Two bosons on a ring with a lattice of four wells

Two bosons (ħ = m = 1) move in the continuum on a ring of circumference 12, with −6 ≤ x ≤ 6, in the potential v(x) = −2 cos(πx/1.5). They have the Rydberg-dressed repulsion w(r) = 1/[1 + r⁶] along the chord r = (12/π)|sin(πΔx/12)|. E is the lowest level without flux. What does a flux Φ of half a quantum do?

Bounds, including those on one-particle levels, are rounded outwards (lower ones down, upper ones up). Gaps come from the printed numbers.

The lowest one-particle levels are:
Φ | orbital | free wavenumber | energy to first order in v | certified at least
0 | 1 | 0 | 0 + 0 | −0.714
0 | 2, 3 | ±(1/6)π | 0.137 + 0 ± 0 | −0.676, −0.676
0 | 4, 5 | ±(1/3)π | 0.548 + 0 ± 1.000 | −0.634, 1.269
½ | 1, 2 | ±(1/12)π | 0.034 + 0 ± 0 | −0.704, −0.704
Dropping w gives E ≥ −2 × 0.714 = −1.428.

A preliminary trial state gives E ≤ −1.4. Bazley's inequality w ≥ P[P(w + c)⁻¹P]⁻¹P − c holds for any projection P and shift c > 0. If P keeps the orbital products with energy under the cutoff −1.4 + c, all others stay at or above −1.4, and a finite matrix gives the bound. For the orbitals (1,1) alone, ⟨w⟩ ≈ 0.214 would become 1/33.17 − 0.02 ≈ 0.010 at c = 0.02. The cutoff −1.38 keeps (1,1), (1,2) and (1,3), where 1/(w + 0.02) ≈ [[33.173, 0, 0], [0, 21.142, 0], [0, 0, 21.142]]. From unrounded entries and orbital energies, H becomes [[−1.418, 0, 0], [0, −1.362, 0], [0, 0, −1.362]], which gives −1.418.

Rayleigh–Ritz gives upper bounds, and gaps are relative to w's effect, 0.0248.
c | cutoff | states | lower | upper | gap | time
0.02 | −1.38 | 3 | −1.42 | −1.21 | 847% | 20 ms
1.5 | 0.1 | 10 | −1.40339 | −1.40300 | 1.6% | 20 ms
3 | 1.6 | 26 | −1.40324 | −1.40305 | 0.77% | 30 ms
10 | 8.6 | 106 | −1.4031789 | −1.4031708 | 0.033% | 40 ms
So −1.4031789 ≤ E ≤ −1.4031708.

The same method encloses the other state.
state | bound without w | main orbitals and weight | lower | upper | minus E
lowest level at Φ = ½ | −1.408 | degenerate | −1.3863667 | −1.3863591 | [0.0168041, 0.0168198]
The flux raises the ground state by between 0.0168041 and 0.0168198.

Other repulsions give:
w | ground state at Φ = 0 | at Φ = ½ | shift
0.1/[1 + r⁶] | [−1.41586, −1.41585] | [−1.39588, −1.39587] | [0.01997, 0.01999]
0.25/[1 + r⁶] | [−1.41021, −1.41020] | [−1.39189, −1.39188] | [0.01831, 0.01833]
0.5/[1 + r⁶] | [−1.40664, −1.40662] | [−1.38927, −1.38926] | [0.01735, 0.01738]
1.5/[1 + r⁶] | [−1.40083, −1.40082] | [−1.38422, −1.38421] | [0.01660, 0.01662]